Bounds on ground-state correlations in the spinless t–V model on the sawtooth chain at n = 1/6

Spinless fermions move on an infinite one-dimensional lattice with sites A and B in each cell. Each cell's bonds, with the far end's cell offset in brackets, are of two types:
  α (base): A–A(1)
  β (teeth): A–B, B–A(1)
Coordination numbers are 4 for A, and 2 for B.

  H = Σ_bonds [−t T_ij + V n_i n_j],

with T_ij = c†_i c_j + h.c. and n_i = c†_i c_i. Here t = 1 and V = −0.5. There are n = 1/6 fermions per site, or 1/3 per cell, and e is the ground-state energy per site. What can be proved about ⟨n(A0) n(A1)⟩ and ⟨T(A0,A1)⟩ and about other local means, in any ground state averaged over the translations and point symmetries of H? Sites are named by position, so B1 is site B of cell 1.

Bounds and proved ranges are rounded outwards (lower ends down, upper ends up). Percentages and ratios come from the printed numbers.

The state's expectation values (moments) have the given density, and obey four more kinds of constraint. Minimizing and maximizing a mean over all symmetric moments that do so is a semidefinite program, whose dual certifies the range.

Positivity: ⟨O†O⟩ ≥ 0 for every O on one bond, and for all linear combinations of the following. Operators are taken from windows: those of radius 0 to 7, counted in bonds, around the site A0 hold 1, 5, 9, 13, 17, 21, 25 and 29 sites. The largest supplies c_i. That of radius 4 supplies n_i; c†_i c_j; c_i c_j; ñ_i c_j. Here a pair i, j is a bond; ñ_i = n_i − ½. Adjoints are included. Positivity is also imposed for all O on the sites A0 B0 A1 B1 A2 B2. These involve 769 moments and give e ≥ −0.49324.

Energy: a ground state lies below every trial state. Uncorrelated sites, filled at random, have energy −1/48. A Hartree–Fock state with about equal densities on equivalent sites gives e ≤ −0.49044. Matrix-product states of bond dimension 16, 40 and 100 give e ≤ −0.49089, −0.49093 and −0.49094. So the moments' energy is held below −0.49094.

Stationarity: ⟨[H, O]⟩ = 0 for every number-conserving O. A search among O of low degree gave 19 independent equations with no new moments, raising the bound to −0.49322. An example follows.
O = c†_i c_j − h.c., with i = B1, j = A1, gives after merging equivalent terms
  −2⟨n(A1)⟩ + 2⟨n(B1)⟩ + ⟨T(A1,B1)⟩ − ⟨T(A1,A2)⟩ + ⟨T(A0,B1)⟩ + ⟨T(B0,B1)⟩ + 0.5⟨n(A0) T(A1,B1)⟩ + 0.5⟨n(B0) T(A1,B1)⟩ = 0.
From the best trial state's unrounded means these terms are about −0.47, 0.20, 0.29, −0.39, 0.19, 0.16, 0.02 and 0.003, which cancel to two decimals. Without stationarity, the moments found at the lowest and highest ⟨n(A0) n(A1)⟩ make it 0.03 and −0.06.

Stability: the state is a ground state of H − μN for some chemical potential μ, so ⟨O†[H − μN, O]⟩ ≥ 0. This is imposed for linear combinations of one-site operators from the window of radius 4. Since μ is unknown, they have to conserve N. For Hermitian O it is the sum rule ⟨[O, [H, O]]⟩ ≥ 0:
  O = n(A0) gives 2⟨T(A0,B0)⟩ + 2⟨T(A0,A1)⟩ ≥ 0.

The table has the proved ranges as constraints are added, and then as some are weakened again.
constraints | ⟨n(A0) n(A1)⟩ | ⟨T(A0,A1)⟩ | seconds
single bonds and energy | 0.0000 to 0.0646 | 0.3022 to 0.6100 | <0.1
positivity and energy | 0.0126 to 0.0312 | 0.3624 to 0.4207 | 4
+ stationarity | 0.0138 to 0.0264 | 0.3875 to 0.3930 | 4
+ stability | 0.0138 to 0.0264 | 0.3875 to 0.3930 | 5
no energy ceiling | 0.0000 to 0.2058 | −0.0977 to 0.3930 | 4
no energy ceiling and no stability | 0.0000 to 0.2058 | −0.5163 to 0.3930 | 4
For ⟨n(A0) n(A1)⟩, stationarity narrows the range by 32%. With no ceiling it is 16 times as wide. For ⟨T(A0,A1)⟩, stationarity narrows the range by 91%. With no ceiling it is 89 times as wide, and there stability cuts 46% of the range.

With all constraints, the proved ranges are these, beside uncertified values.
mean | bonds apart | proved range | best trial state | mean field
⟨n(A0)⟩ | 0 | 0.2338 to 0.2359 | 0.2346 | 0.2351
⟨n(B0)⟩ | 0 | 0.0974 to 0.0995 | 0.0987 | 0.0983
⟨T(A0,A1)⟩ | 1 | 0.3875 to 0.3930 | 0.3896 | 0.3911
⟨T(A0,B0)⟩ | 1 | 0.2871 to 0.2908 | 0.2898 | 0.2896
⟨T(A0,A2)⟩ | 2 | 0.190 to 0.209 | 0.200 | 0.202
⟨T(B0,B1)⟩ | 2 | 0.1554 to 0.1634 | 0.1607 | 0.1602
⟨T(A0,B1)⟩ | 2 | 0.1877 to 0.1959 | 0.1909 | 0.1912
⟨T(A0,A3)⟩ | 3 | −0.009 to 0.020 | 0.011 | 0.010
⟨T(B0,B2)⟩ | 3 | 0.071 to 0.083 | 0.074 | 0.074
⟨n(A0) n(A1)⟩ | 1 | 0.0138 to 0.0264 | 0.0199 | 0.0170
⟨n(A0) n(B0)⟩ | 1 | 0.0016 to 0.0046 | 0.0027 | 0.0021
⟨n(A0) n(B1)⟩ | 2 | 0.0101 to 0.0184 | 0.0143 | 0.0140
⟨n(A0) n(A2)⟩ | 2 | 0.032 to 0.054 | 0.044 | 0.045
⟨n(B0) n(B1)⟩ | 2 | 0.0021 to 0.0061 | 0.0035 | 0.0032
⟨n(A0) n(B2)⟩ | 3 | 0.015 to 0.029 | 0.022 | 0.022
⟨n(A0) n(A3)⟩ | 3 | 0.029 to 0.075 | 0.054 | 0.055

The ranges prove, for instance, ⟨n(A0)⟩ > ⟨n(B0)⟩, ⟨T(A0,A1)⟩ > ⟨T(A0,B0)⟩, ⟨T(A0,A2)⟩ > ⟨T(B0,B1)⟩ and ⟨T(A0,B1)⟩ > ⟨T(B0,B1)⟩. They exclude none of the mean-field values. The energy itself is known to 0.48% of the 0.47011 gained over the uncorrelated sites: −0.49322 ≤ e ≤ −0.49094.